A copper complex with 10 nuclei, in a field

An electron spin 1/2 has H = 1000 Sᶻ + Σ A S·I (model values, MHz) with 4 × ¹⁴N (I = 1, A = 8), 1 × ³⁵Cl (I = 3/2, A = −20), 4 × ¹⁴N (I = 1, A = −30) and 1 × ⁶³Cu (I = 3/2, A = −40). Bound the lowest energy E at M = Sᶻ + Σ Iᶻ = −17/2, 1/2 and 7/2.

Bounds are rounded outwards (lower ones down, upper ones up), and the pieces' minima and the coefficients in Hψ/ψ are rounded down. Gains and percentages come from the printed bounds.

A star of bonds has no sign problem, so by Perron–Frobenius each group's total spin K is maximal in the lowest state, K = (4, 3/2, 4, 3/2). Give each a piece A S·K + βSᶻ − μm, with m = Sᶻ + Kᶻ. These sum to H − μM if Σβ = 1000 + 3μ, and then E ≥ μM + the sum of their minima. Their lower Breit–Rabi levels are −A/4 − μm − ½√(A²(K+½)² + 2Aβm + β²), or AK/2 ± β/2 − μm in the stretched states m = ±(K+½). With μ = 0, β = (1000, 0, 0, 0) gives E ≥ −516.125 − 15.000 − 60.000 − 30.000 = −621.125 at every M.

Barta's bound is E ≥ min Hψ/ψ for any ψ > 0, with the off-diagonal elements made negative. View a group as 2K qubits with n up, and take ψ = Π zⁿ. To the diagonal energy, flip-flops add −Σ|A|z(2K − n)/2 with the electron up, and −Σ|A|n/(2z) with it down.

M = −17/2. The basis state Sᶻ = −1/2, Kᶻ = (−1, −3/2, −4, −3/2) gives E ≤ −(1000 − 8×1 + 20×3/2 + 30×4 + 40×3/2)/2 = −601. With μ = −4.06 the minima are:
  A = 8, β = 1044.3, at m = −3/2: −2 − 6.09 − ½√(36² − 25063.2 + 1044.3²) ≥ −524.519
  A = −20, β = −12.7, at m = −2 (stretched): −15 + 6.35 − 8.12 ≥ −16.770
  A = −30, β = −29.6, at m = −9/2 (stretched): −60 + 14.8 − 18.27 ≥ −63.470
  A = −40, β = −14.18, at m = −2 (stretched): −30 + 7.09 − 8.12 ≥ −31.030
So E ≥ −524.519 − 16.770 − 63.470 − 31.030 + 34.51 = −601.279. With z = (31.83, 0.7079, 0.7843, 0.829), Hψ/ψ is at least:
  electron up, Σn = 2: −594.653 + 131.32n₁ − 2.921n₂ − 3.236n₃ − 3.42n₄, least at (0, 0, 0, 2): −601.493
  electron down, Σn = 3: −589 − 4.126n₁ − 4.127n₂ − 4.126n₃ − 4.126n₄, least at (0, 3, 0, 0): −601.381
So E ≥ −601.493 by Barta. Diagonalizing 30 states certifies [−601.27890, −601.27889], with ⟨Kᶻ⟩ ≈ (−1.00, −1.50, −4.00, −1.50).

M = 1/2. The basis state Sᶻ = −1/2, Kᶻ = (4, 3/2, −3, −3/2) gives E ≤ −(1000 + 8×4 − 20×3/2 + 30×3 + 40×3/2)/2 = −576. With μ = 12 the minima are:
  A = 8, β = 152, at m = 7/2: −2 − 42 − ½√(36² + 8512 + 152²) ≥ −134.709
  A = −20, β = 290, at m = 1: 5 − 12 − ½√(40² − 11600 + 290²) ≥ −143.107
  A = −30, β = 492, at m = −9/2 (stretched): −60 − 246 + 54 ≥ −252.000
  A = −40, β = 102, at m = −2 (stretched): −30 − 51 + 24 ≥ −57.000
So E ≥ −134.709 − 143.107 − 252.000 − 57.000 + 6 = −580.816. With z = (18.8, 12.9, 6.29, 2.71), Hψ/ψ is at least:
  electron up, Σn = 11: −1317 + 79.2n₁ + 119n₂ + 79.35n₃ + 34.2n₄, least at (8, 0, 0, 3): −580.8
  electron down, Σn = 12: −589 − 4.213n₁ + 9.224n₂ + 12.615n₃ + 12.619n₄, least at (8, 3, 1, 0): −582.417
So E ≥ −582.417 by Barta. Diagonalizing 244 states certifies [−578.4933, −578.4932], with ⟨Kᶻ⟩ ≈ (4.00, 1.42, −2.98, −1.44).

M = 7/2. The basis state Sᶻ = −1/2, Kᶻ = (4, 3/2, 0, −3/2) gives E ≤ −(1000 + 8×4 − 20×3/2 + 40×3/2)/2 = −531. With μ = 14 the minima are:
  A = 8, β = 86, at m = 7/2: −2 − 49 − ½√(36² + 4816 + 86²) ≥ −109.112
  A = −20, β = 195, at m = 1: 5 − 14 − ½√(40² − 7800 + 195²) ≥ −98.198
  A = −30, β = 607, at m = −3/2: 7.5 + 21 − ½√(135² + 54630 + 607²) ≥ −303.654
  A = −40, β = 154, at m = −2 (stretched): −30 − 77 + 28 ≥ −79.000
So E ≥ −109.112 − 98.198 − 303.654 − 79.000 + 49 = −540.964. With z = (28.75, 12.9, 8.934, 2.995), Hψ/ψ is at least:
  electron up, Σn = 14: −1969.78 + 119n₁ + 119n₂ + 119.01n₃ + 39.9n₄, least at (8, 3, 0, 3): −541.08
  electron down, Σn = 15: −589 − 4.14n₁ + 9.224n₂ + 13.321n₃ + 13.322n₄, least at (8, 3, 4, 0): −541.164
So E ≥ −541.164 by Barta. Diagonalizing 176 states certifies [−536.9631, −536.9630], with ⟨Kᶻ⟩ ≈ (4.00, 1.42, −0.14, −1.29).

Each bound's distance from the upper end of E's enclosure, relative to that end's gain below the basis state. The last two bounds optimize a log ψ that is quadratic in the n's:
M | gain | pieces | Barta | quadratic, lower | quadratic, upper
−17/2 | 0.27889 | 0.039% | 77% | −601.27891 (<0.01%) | −601.27889 (<0.01%)
1/2 | 2.4932 | 93% | 157% | −579.14 (26%) | −578.4888 (0.18%)
7/2 | 5.963 | 67% | 70% | −537.50 (9.0%) | −536.9562 (0.11%)